Temple and Schur bounds for Ni₄Fe as a 5-site fragment of the triangular lattice

Sites 1, 3, 4, 5 are Ni²⁺ (s = 1); site 2 is Fe³⁺ (s = 5/2). H = Σ J Sᵢ·Sⱼ over 6 bonds (model values, cm⁻¹):
J = 12 on 1–2, 2–3
J = 10 on 2–4
J = 4 on 1–3, 3–4, 3–5
Bound E(S), the lowest energy of total spin S, and find the ground state's spin.

Bounds are rounded outwards (lower ones down, upper ones up), and the squared elements w and the terms of Schur's sum are rounded up. Errors and differences come from the printed numbers.

With S(…) summing spins, H is H₀ = 4 S(1,4)·S₃ + 12 S(1,3,4)·S₂ plus V = −2 S₂·S₄ + 4 S₃·S₅. If S(1,4), S(1,3,4) and S(1,2,3,4) have spins a, b and c, H₀ has Kambe's levels ε = −2 a(a+1) − 4 b(b+1) + 6 c(c+1) − 56.5. Piece by piece,
  −2 S₂·S₄ ≥ −2×(5/2)×1 = −5
  4 S₃·S₅ ≥ −4×1×(1 + 1) = −8
So V ≥ −5 − 8 = −13.

By Weyl, a sector's nth level is at least its nth ε − 13; ρ is this bound for n = 2. Its first Kambe state has ⟨H⟩ = η ≥ E, where each bond of V adds J × projection factors × the dot product of the groups it joins. V's squared elements w to other states follow from 6j symbols, and only nonzero ones are listed. Temple gives E ≥ η − Σw/(ρ − η) if η < ρ. The Schur complement gives E ≥ L if L < ρ and Σ w/(ε − 13 − L) ≤ η − L.

S = 1/2, 9 multiplets: (a, b, c) = (2, 3, 1/2) at ε = −112, (2, 3, 3/2) at −94, (2, 2, 1/2) at −88, (1, 2, 1/2) at −80, …
  η = −112 − 2×(1/3)×(−10) + 4×(8/9)×(−1) = −980/9, between −108.8889 and −108.8888, and ρ = −107.
  To (2, 3, 3/2) at −94: w = 4²×20/81 < 3.951
  To (2, 2, 1/2) at −88: w = (−3×2 + 8×4)²×7/648 < 7.303
  To (1, 2, 1/2) at −80: w = 2²×7/24 < 1.167
  To (2, 2, 3/2) at −70: w = 4²×4/81 < 0.7902
  Temple: E ≥ −108.8889 − 13.2112/1.8888 ≥ −115.884.
  Schur: L = −110.777 works, as 3.951/3.777 + 7.303/9.777 + 1.167/17.777 + 0.7902/27.777 ≤ 1.0461 + 0.747 + 0.0657 + 0.0285 = 1.8873 ≤ 1.8881.

S = 3/2, 16 multiplets: (a, b, c) = (2, 3, 1/2) at ε = −112, (2, 3, 3/2) at −94, (2, 2, 1/2) at −88, (1, 2, 1/2) at −80, …
  η = −112 − 2×(1/3)×(−10) + 4×(8/9)×(1/2) = −932/9, between −103.5556 and −103.5555, and ρ = −107.
  To (2, 3, 3/2) at −94: w = 4²×50/81 < 9.877
  To (2, 2, 1/2) at −88: w = (−3×2 − 4×4)²×7/648 < 5.229
  To (1, 2, 1/2) at −80: w = 2²×7/24 < 1.167
  To (2, 2, 3/2) at −70: w = 4²×10/81 < 1.976
  Temple fails, as η ≥ ρ.
  Schur: L = −109.086 works, as 9.877/2.086 + 5.229/8.086 + 1.167/16.086 + 1.976/26.086 ≤ 4.7349 + 0.6467 + 0.0726 + 0.0758 = 5.53 ≤ 5.5304.

S = 5/2, 19 multiplets: (a, b, c) = (2, 3, 3/2) at ε = −94, (2, 2, 3/2) at −70, (2, 3, 5/2) at −64, (1, 2, 3/2) at −62, …
  η = −94 − 2×(1/3)×(−17/2) + 4×(14/45)×(3/2) = −1297/15, between −86.4667 and −86.4666, and ρ = −83.
  To (2, 2, 3/2) at −70: w = (−5×2 − 4×4)²×16/1125 < 9.615
  To (2, 3, 5/2) at −64: w = 4²×14/25 = 8.96
  To (1, 2, 3/2) at −62: w = 2²×16/15 < 4.267
  To (2, 2, 5/2) at −40: w = 4²×28/375 < 1.195
  Temple: E ≥ −86.4667 − 24.037/3.4666 ≥ −93.401.
  Schur: L = −89.115 works, as 9.615/6.115 + 8.96/12.115 + 4.267/14.115 + 1.195/36.115 ≤ 1.5724 + 0.7396 + 0.3024 + 0.0331 = 2.6475 ≤ 2.6483.

Diagonalization certifies −109.39556 ≤ E(1/2) ≤ −109.39555. Errors from that upper end, relative to η − E ≈ −108.8888 + 109.39555 = 0.50675, with Schur and Ritz keeping the lowest Kambe states exactly:
  Weyl: ≥ −125 (3079%)
  Temple: ≥ −115.884 (1280%)
  1 state: ≥ −110.777 (273%), ≤ −108.8888 (100%)
  2 states: ≥ −109.947 (109%), ≤ −109.112 (56%)
  3 states: ≥ −109.442 (9.2%), ≤ −109.340 (11%)
  5 states: ≥ −109.3966 (0.21%), ≤ −109.3931 (0.48%)
  8 states: ≥ −109.39556 (<0.01%), ≤ −109.39555 (<0.01%)
Second-order perturbation theory, −108.8888 − 3.951/18 − 7.303/24 − 1.167/32 − 0.7902/42 ≈ −109.468, is too low by 14% of η − E.

For other spins Weyl gives E(7/2) ≥ −77 from (2, 3, 5/2), E(9/2) ≥ −35 from (2, 3, 7/2), E(11/2) ≥ 19 from (2, 3, 9/2), and no less for the rest. So S = 1/2 is lowest, by between −109.086 + 109.39555 = 0.30955 and −103.5555 + 109.39556 = 5.84006 cm⁻¹.